Is there a complete gap above band 2 of a hexagonal lattice with plane group p6mm?

An atom in the infinite continuum has H = −∇² + V with

V = 2.5 [cos x + cos y + cos(x − y)] + [cos(4x − 2y) + cos(2x − 4y) + cos(2x + 2y)].

The coordinates are the phases bᵢ·r of the cell's reciprocal basis, so ∇² = ∂x² + ∂x∂y + ∂y², with energies in units of ħ²b₁²/2m. Reciprocal vectors G = (h, j) have integer entries, and |G|² = h² + hj + j². Bound Δ = min E₃(k) − max E₂(k), over the whole Brillouin zone of the primitive cell.

Bounds are rounded outwards (lower ones down, upper ones up), and squared distances are rounded up. Percentages and bounds on Δ come from the printed numbers, unless marked “before rounding” or “by slope”.

Term by term V ≥ −(2.5×3 + 1×3) = −10.5, and subdividing the cell proves V ≥ v = −4.22. Treated as separate oscillators (uncertified), the wells give no gap above band 2, to the digits shown.

well at (in units of π) | per primitive cell | V | curvatures κ | quanta √(2κ) | lowest level
(0.36, 1.07) | 12 | −4.21 | 4.89, 13.8 | 3.13, 5.25 | −0.02

Symmetry and time reversal leave 1/12 of the zone, a triangle with corners Γ = (0, 0), M = (1/2, 0) and K = (1/3, 1/3), where |k|² ≤ 1/3. Plane waves up to a cutoff give upper bounds. On the rest H(k) ≥ d(G) = (|G| − |k|max)² − 4.22. If every d exceeds −0.9, subtracting Σ V|G⟩⟨G|V/(d + 0.9) over them (Schur) gives a lower matrix, whose levels below −0.9 are lower bounds at every k. Where a coarse search puts the edges, the two matrices give:

G² up to | waves | least d | E₂ at Γ | E₃ at K
3 | 13 | (√4 − 0.577)² − 4.22 ≈ −2.2 | ≤ −1.499, no lower bound | ≤ −0.681, no lower bound
4 | 19 | (√7 − 0.577)² − 4.22 ≈ 0.1 | [−3.920, −1.732] | [−2.707, −0.785]
13 | 55 | (√16 − 0.577)² − 4.22 ≈ 7.5 | [−1.853, −1.791] | [−1.050, −1.008]
27 | 97 | (√28 − 0.577)² − 4.22 ≈ 18.0 | [−1.8246, −1.8230] | [−1.0359, −1.0336]
49 | 187 | (√52 − 0.577)² − 4.22 ≈ 39.8 | [−1.824007, −1.823992] | [−1.035266, −1.035250]

With 187 waves, the symmetry points and corners show that Δ ≤ −1.035 + 1.825 = 0.79:

k | levels for V = 0 | lower bands, roughly | E₂ | E₃
Γ | 0, 1 (×6) | −2.20 | [−1.825, −1.823] | [−1.006, −1.005]
M | 1/4 (×2), 3/4 (×2) | −2.11 | [−1.991, −1.990] | [−1.026, −1.024]
K | 1/3 (×3) | −2.05 | [−2.052, −2.051] | [−1.036, −1.035]

In between, use that H(k) − |k|² is affine in k. Cut the domain into six cells and freeze the two lowest states of each centre. Their top Ritz value is at least E₂ and convex in k, so the corners prove E₂ ≤ −1.814:

corners | top Ritz value there
Γ, (1/8, 0), (1/24, 1/24) | −1.814, −1.836, −1.829
(1/24, 1/24), (1/8, 0), (1/12, 1/12) | −1.827, −1.841, −1.848
(1/12, 1/12), (1/4, 0), (1/6, 1/6) | −1.840, −1.883, −1.906
(1/8, 0), (1/4, 0), (1/12, 1/12) | −1.840, −1.885, −1.843
(1/6, 1/6), M, K | −1.891, −1.950, −2.016
(1/4, 0), M, (1/6, 1/6) | −1.886, −1.970, −1.890

For E₃, cut the domain afresh, and in each cell add to the lower matrix a large multiple of the projector on the centre's two lowest states. That has rank two, so the least eigenvalue μ is still at most E₃. For any point c, μ − |k − c|² is concave in k, so its least value at the corners bounds the whole cell. With rounded entries this gives E₃ ≥ −1.066:

corners | μ there | c | squared distance to c | least difference
Γ, (1/4, 0), (1/12, 1/12) | −1.041, −1.018, −1.014 | (0.08, 0) | 0.007, 0.029, 0.008 | −1.048
(1/12, 1/12), (1/4, 0), (1/6, 1/6) | −1.014, −1.027, −1.025 | (0.21, 0.08) | 0.016, 0.005, 0.006 | −1.032
(1/6, 1/6), (1/3, 1/12), K | −1.026, −1.039, −1.056 | (0.3, 0.26) | 0.039, 0.027, 0.009 | −1.066
(1/4, 0), M, (1/6, 1/6) | −1.020, −1.030, −1.045 | (0.3, 0.1) | 0.018, 0.030, 0.014 | −1.060
(1/3, 1/12), (5/12, 1/6), K | −1.037, −1.032, −1.050 | (0.33, 0.23) | 0.022, 0.007, 0.012 | −1.062
(1/3, 1/12), M, (5/12, 1/6) | −1.025, −1.034, −1.039 | (0.45, 0.1) | 0.016, 0.008, 0.004 | −1.043

Conversely, E₂ ≥ −1.824007 at Γ and E₃ ≤ −1.035250 at K, so Δ ≤ 0.788757. The slack is the distance to that, as a share of its size. Now bisect the worst cell repeatedly, each half keeping its parent's bound if that is better. Here the corner values and distances aren't rounded. For comparison, the last column uses only that √(E + 4.22) has slope at most 1 in k, with at least as many cells.

cells | max E₂ ≤ | min E₃ ≥ | Δ ≥ | slack | time | Δ ≥, by slope
1 + 1 | −1.647 | −1.212 | 0.435 | 45% | 27 ms | −1.364
6 + 6 | −1.814 | −1.065 | 0.749 | 5.0% | 0.2 s | −0.132
24 + 24 | −1.8239 | −1.0370 | 0.7869 | 0.24% | 0.8 s | 0.376
24 + 100 | −1.823992 | −1.035266 | 0.788726 | 0.0039% | 2.8 s | 0.612

So 0.788726 ≤ Δ ≤ 0.788757, and the gap is complete. Before rounding, the cutoff's uncertainty in the two levels behind the upper bound makes up nearly all of this interval. Discarding the cells whose bounds rule them out puts the maximum within 0.0091 of Γ and the minimum within 0.063 of K, up to symmetry, so the gap is indirect.

The same proof at other depths gives:

V scaled by | max E₂ | min E₃ | Δ
0.25 | [0.342, 0.343] | [0.459, 0.460] | [0.116, 0.118]
0.5 | [−0.358, −0.357] | [0.069, 0.070] | [0.426, 0.428]
0.75 | [−1.082, −1.081] | [−0.452, −0.451] | [0.629, 0.631]
1 | [−1.824007, −1.823992] | [−1.035266, −1.035250] | [0.788726, 0.788757]